The mixture A₂₀B₂₀ in a one-dimensional trap, with contact forces

20 bosons A of mass 1 and 20 bosons B of mass 1 move in ℝ, each with p²/2m + ½mx² (ħ = ω = 1). A pair at distance r has V = 0.1δ(r) for AA, V = −0.4δ(r) for AB and V = 0.2δ(r) for BB. E is the ground-state energy.

Bounds, including those on the pairs' levels, are rounded outwards (lower ones down, upper ones up). The gap and percentages come from the printed numbers.

The total mass is 20 + 20 = 40. Post's identity makes H − 1/2 a sum of pair terms ½wp² + ½kr² + V, with k = mm′/40 and w = (m + m′)²/(40mm′). For gδ(r) the lowest level is η√(wk), where 2Γ(¾ − η/2)/Γ(¼ − η/2) = −γ and γ = g/(w³k)^¼.
pair | number | k | w | √(wk) | γ | η | level ≥
AA | 190 | 1/40 | 1/10 | 0.05000 | 1.414 | 0.9874 | 0.0493
AB | 400 | 1/40 | 1/10 | 0.05000 | −5.65685 | −15.9922 | −0.7997
BB | 190 | 1/40 | 1/10 | 0.05000 | 2.828 | 1.1745 | 0.0587
So E ≥ 0.5 + 190 × 0.0493 − 400 × 0.7997 + 190 × 0.0587 = −298.8600.

The internal kinetic energy of A₂₀ and B₂₀ can be reshared, since any normalized mix of pᵢ − P/N, pⱼ − P′/N′ and two species' relative momentum is conjugate to r, with P and P′ their total momenta. A share s from N bosons of total mass M gives like pairs w = 4s/M, and n unlike pairs √w = Σ√(s(N − 1)²/Mn) + √((M + M′)²/40MM′n). A gives 0.013 (was 1/2) to AA and 0.987 (was 1/2) to AB; B gives 0.986 (was 1/2) to AB and 0.014 (was 1/2) to BB (60 ms to optimize).
pair | w, rounded down | √(wk) | γ | η | level ≥
AA | 0.013 × 1/5 ≥ 0.0026000 | 0.008062 | 21.84 | 1.4493 | 0.0116
AB | [√(0.987 × 361/8000) + √(0.986 × 361/8000) + √(1/4000)]² ≥ 0.19165 | 0.06922 | −3.47291 | −6.0101 | −0.4161
BB | 0.014 × 1/5 ≥ 0.0028000 | 0.008367 | 41.32 | 1.4729 | 0.0123
Now E ≥ 0.5 + 190 × 0.0116 − 400 × 0.4161 + 190 × 0.0123 = −161.3990.

From above take exp(−½Σar²), with a = 0.047 for AA, 0.21 for AB and 0.016 for BB. A pair has ⟨r²⟩ = (1/2)R and ⟨δ⟩ = 1/√(πR), where R is its resistance in a network of conductances a. Modes within A have stiffness 20 × 0.047 + 20 × 0.21 = 5.14 and within B have stiffness 20 × 0.21 + 20 × 0.016 = 4.52. Energies are rounded up.
pair | R | (1/4)a(1/m + 1/m′) | (1/4)kR | ⟨V⟩ | all such pairs
AA | 2/5.14 ≈ 0.3891 | 0.0235 | 0.0025 | 0.0905 | 22.1350
AB | (19/20)/5.14 + (19/20)/4.52 + 1/84.00 ≈ 0.4069 | 0.1050 | 0.0026 | −0.3537 | −98.4400
BB | 2/4.52 ≈ 0.4425 | 0.0080 | 0.0028 | 0.1697 | 34.2950
With the centre of mass, E ≤ −41.5100.

So −161.3990 ≤ E ≤ −41.5100. The gap 119.8890 is 63% of the trial state's Σ|⟨V⟩| = 191, and resharing closed 53% of Post's. Gaussians of the unrounded widths overshoot the reshared levels by totals of 15.7834 for AA, 73.0992 for AB and 30.7386 for BB, leaving 0.2678 for the trial state's extra kinetic energy and rounding. Attraction wins, as E is below the free 20. Without the trap this state has internal energy −44.057 or less, so some of the atoms bind by themselves.

Changing only AB gives:
V for AB | A's share to AB | Post | reshared | upper
0.4δ(r) | 0.69 | 47.340 | 47.920 | 82.003
−0.2δ(r) | 0.92 | −58.380 | −32.015 | 9.764
−0.8δ(r) | 0.999 | −1258.980 | −657.966 | −283.930